One biased qubit and three modes with transverse and quadrature coupling

With Pauli matrices X, Y, Z and untruncated oscillators a, b and c, in units of a's quantum,
H = 0.5X + 0.25Z + a†a + b†b + 1.5c†c + 0.8X(a + a†) + [0.8iYb† + h.c.] + [0.6iYc† + h.c.].
Bound the ground energy E from below, by sums of squares and by constraints on the ground state's moments.

Bounds are rounded outwards (lower ones down, upper ones up). Gaps and percentages come from the printed numbers, unless stated otherwise.

H is real. A Ritz state with up to 10 quanta gives E ≤ −1.46406954, which is S ≈ 0.905 below the uncoupled level at −0.559. Dropping the squares A†A with A = 0.8X + a, A†A with A = 0.8iY + b and 1.5A†A with A = 0.4iY + c leaves −1.52 + 0.5X + 0.25Z, so E ≥ −2.0791, a gap of 0.68 S.

Any other squares A†A may be dropped too, if what remains acts on the qubit alone. Letting A combine a, a†, b, b†, c, c† and qubit operators of the same symmetry gives −1.7952, closing 46% of that gap. Further terms in A, the best pair first, with the runners-up in brackets:
Za and Za†: −1.5330, 89% closed (in their place, the pair with Zb would reach about −1.5812 and that with iYa −1.6612).
Xb and Xb†: −1.5072, 93% closed (in their place, the pair with iYa would reach about −1.5096 and that with Xc −1.5220).
iYa and iYa†: −1.4842, 97% closed (in their place, the pair with Xc would reach about −1.4976 and that with Zb −1.5001).
Xc and Xc†: −1.4788, 98% closed (in their place, the pair with Zb would reach about −1.4818 and that with Xa −1.4831).

Pruned and rounded, such a certificate is H = R + Σ Qᵢⱼvᵢ†vⱼ, with Q positive semidefinite and given by its lower triangle:
v = (X, iY, Z, b, b†, c, c†, Za, Za†),
Q = [0.025; −0.125, 1.135; −0.062, 0.25, 0.184; −0.042, 0.555, 0.094, 0.894; 0.042, −0.245, −0.094, 0, 0.106; −0.025, 0.437, 0.055, −0.063, 0.013, 1.459; 0.025, −0.163, −0.055, −0.013, 0.063, 0, 0.041; −0.025, 0.597, −0.065, 0.024, −0.177, 0.017, −0.121, 0.94; −0.025, 0.203, 0.065, 0.177, −0.024, 0.121, −0.017, 0, 0.06].
Expanding reproduces H's terms with oscillators, for example:
Xa: 0.597 + 0.203 = 0.8
iYb: −0.555 − 0.245 = −0.8
iYc: −0.437 − 0.163 = −0.6
a†a: 0.94 + 0.06 = 1
b†b: 0.894 + 0.106 = 1
c†c: 1.459 + 0.041 = 1.5
a: −0.065 + 0.065 = 0
iYa: 0.025 − 0.025 = 0
Xb: −0.042 + 0.042 = 0
Zb: 0.094 − 0.094 = 0
What remains is R = −1.551, so E ≥ −1.551. This short version closes 86% of the first gap.

Allowing every A that is linear in the oscillators is the same as minimizing ⟨H⟩ over moments of degree 2 with all ⟨A†A⟩ ≥ 0, and gives −1.4773. An eigenstate also has ⟨[H, O]⟩ = 0, which that optimum violates. Of the most violated cases, these four gain most, with shares from unrounded bounds:
[H, iYb] = 0.8 + 0.5Xb − iYb − Zb − 1.6(Zab + Za†b) has the mean −0.044. Imposed alone, it closes 4.6% of what is left.
[H, Xa] = −0.8 − Xa + 0.5iYa − 1.6(Zab − Zb†a) − 1.2(Zac − Zc†a) has the mean 0.031. Imposed alone, it closes 2.7% of what is left.
[H, iYc] = 0.6 + 0.5Xc − 1.5iYc − Zc − 1.6(Zac + Za†c) has the mean −0.037. Imposed alone, it closes 2.3% of what is left.
[H, Zb] = −0.8X − iYb − Zb − 1.6i(Yab + Ya†b) + 1.6(Xb² − Xb†b) + 1.2(Xbc − Xc†b) has the mean 0.032. Imposed alone, it closes under 1% of what is left.
A ground state has ⟨O†[H, O]⟩ ≥ 0 as well, since O cannot lower its energy. The cases that limit the fourth moments are
O = a²: ⟨1.6Xa†²a + 2a†²a²⟩ ≤ 0.
O = ab: ⟨0.8iYa†b†a + 0.8Xa†b†b + 2a†b†ab⟩ ≤ 0.
O = ac: ⟨0.6iYa†c†a + 0.8Xa†c†c + 2.5a†c†ac⟩ ≤ 0.
O = b²: ⟨1.6iYb†²b + 2b†²b²⟩ ≤ 0.
O = bc: ⟨0.6iYb†c†b + 0.8iYb†c†c + 2.5b†c†bc⟩ ≤ 0.
O = c²: ⟨1.2iYc†²c + 3c†²c²⟩ ≤ 0.

In the table O runs over the products whose commutator fits the degree, and ⟨Oᵢ†[H, Oⱼ]⟩ is a positive matrix.
constraints | moments | lower bound | gap/S | time
degree 2: squares | 59 | −1.4773 | 0.015 | 10 ms
and [H, O] | 59 | −1.4702 | 0.0068 | 20 ms
and O†[H, O] | 59 | −1.4702 | 0.0068 | 30 ms
degree 4: squares alone | 429 | −1.4773 | 0.015 | 0.4 s
and O†[H, O] for O = a², ab, ac, b², bc, c² | 429 | −1.46473 | 7.3e-4 | 0.3 s
and [H, O] | 429 | −1.46427 | 2.2e-4 | 0.4 s
and O†[H, O] | 429 | −1.46406970 | 1.8e-7 | 0.8 s
Squares of degree 4 alone gain nothing, as their quartic terms cannot cancel. The solver's residuals are bounded with the ground state's ‖aᵏψ‖ ≤ 0.8ᵏ, ‖bᵏψ‖ ≤ 0.8ᵏ and ‖cᵏψ‖ ≤ 0.4ᵏ, which follow from taking those powers for O. Maximizing ⟨H⟩ under the last row's constraints gives E ≤ −1.4640650 with no trial state.

With ⟨H⟩ held below the Ritz bound, the sixth row encloses these moments of the equal mixture of ground states:
moment | first row's optimum (uncertified) | proved
⟨X⟩ | −0.735 | [−0.771, −0.768]
⟨Z⟩ | −0.158 | [−0.162, −0.160]
⟨Xa⟩ | −0.550 | [−0.561, −0.558]
⟨iYb⟩ | 0.373 | [0.337, 0.339]
⟨iYc⟩ | 0.215 | [0.1981, 0.1987]
⟨a²⟩ | 0.440 | [0.4471, 0.4482]
⟨a†a⟩ | 0.391 | [0.403, 0.405]
⟨b†b⟩ | 0.188 | [0.155, 0.157]
⟨c†c⟩ | 0.058 | [0.0500, 0.0504]